Completing the square for HeH₂³⁺ as a bent triatomic

Nuclei 1–3, of charges 1, 2, 1, are fixed in the xy plane with R₁₂ = 3, R₂₃ = 3 and an angle of 90° at 2, which the x axis bisects. An electron in ℝ³, at distances r₁, r₂, r₃ from them, has H = −½Δ − 1/r₁ − 2/r₂ − 1/r₃ in atomic units. We bound its ground energy E from below by an inequality that holds point by point.

Bounds are rounded outwards (lower ones down, upper ones up), and the proved floor on W also leaves a small margin. Gaps, and the percentages of them closed, come from the printed numbers.

For any real vector field F, ‖∇ψ + Fψ‖² ≥ 0 shows that E is at least the infimum of W = V + ½div F − ½|F|², V being H's potential. With unit vectors uᵢ pointing away from the nuclei, div uᵢ = 2/rᵢ. So F = u₁ + 2u₂ + u₃ cancels V exactly, but reaches |F| = 4 far away and proves only E ≥ −8.

The point group C₂v makes the sites within {1,3} equivalent. The distances are
site | to 1 | to 2 | to 3
1 | 0 | 3 | 4.24
2 | 3 | 0 | 3

Keep those cusps but let F = Σ fᵢuᵢ weaken with tᵢ = rᵢ/(rᵢ + 2.5). Then V + ½div F = Σ [(fᵢ − Zᵢ)/rᵢ + ½uᵢ·∇fᵢ], Zᵢ being the charges. Tuning the coefficients, and then searching among round ones nearby, gives
f₁ = 1 − 2t₁ + 0.5t₁²,
f₂ = 2 − 3.5t₂ − 2.5t₂² + 3.5t₂(t₁+t₃),
and the others by symmetry. Far away every t is 1, so Σ fᵢ = 2×(−0.5) + 3 = 2 and W = −2. At some nearer points, in floating point, with W from the two rounded columns before it:
point | all tᵢ | all fᵢ | V + ½div F | ½F² | W
centroid | 0.47 0.36 0.47 | 0.17 1.60 0.17 | −1.404 | 1.121 | −2.525
midway 1–2 | 0.38 0.38 0.57 | 0.32 1.58 0.02 | −1.447 | 0.804 | −2.251
midway 1–3 | 0.46 0.46 0.46 | 0.19 1.34 0.19 | −1.408 | 0.900 | −2.308
2.5 beyond 1, seen from the centroid | 0.50 0.68 0.73 | 0.13 1.38 −0.19 | −0.644 | 0.887 | −1.531
2.5 beyond 2, seen from the centroid | 0.67 0.50 0.67 | −0.12 1.97 −0.12 | −0.504 | 1.550 | −2.054
At a nucleus W stays finite, but can depend on the direction of approach: −2.73 ± 0.13 at 1 and −2.56 ± 0.16 at 2. The lowest value that a search finds is −2.860, at nucleus 1. Points prove nothing between them, so interval arithmetic covers space, up to symmetry, with about 6000 boxes, and proves W ≥ −2.87 in all of them and beyond. Hence E ≥ −2.87.

W is concave in the coefficients, so tuning them is a convex problem. The proved floors below come from unrounded coefficients, tuned with a penalty on their size and a margin far away to spare boxes; the last column is the optimum without those, on sample points and uncertified. If ten million boxes give no proof, the penalty is raised, and the table counts only the last try. Gaps are measured from the top of −2.679 ≤ E ≤ −2.658, which 17 Sturmian shells give in 2.4 s.
terms in fᵢ | coefficients | E ≥ | gap/(−E) | boxes | time | optimum
tᵢ | 2 | −3.82 | 44% | 2000 | 0.1 s | −3.80
up to tᵢ² | 4 | −3.51 | 32% | 2000 | 0.2 s | −3.45
up to tᵢ⁴ | 8 | −2.766 | 4.1% | 50000 | 0.3 s | −2.764
up to tᵢ², tᵢtⱼ | 7 | −2.84 | 6.8% | 9000 | 0.3 s | −2.83
up to tᵢ³, tᵢtⱼ | 9 | −2.737 | 3.0% | 20000 | 0.5 s | −2.734
up to tᵢ⁴, tᵢtⱼ, tᵢ²tⱼ, tᵢtⱼ² | 17 | −2.6762 | 0.68% | 1000000 | 2.2 s | −2.6754

From the optimum −3.45, two more powers of tᵢ close 87% of the gap, and the products tᵢtⱼ instead close 78%. In the second row, 61% of the optimum's Lagrange multipliers sit within 0.125 of {1,3}, where W swings over −2.72 ± 0.73 with the direction. With the products that swing is ± 0.0002. Leaving out one product and its symmetric partners lowers the optimum −2.83 to −2.98 for t₁t₂ (3 apart), but widens the fourth row's optimal gap by under a fifth for t₁t₃ (4.24 apart).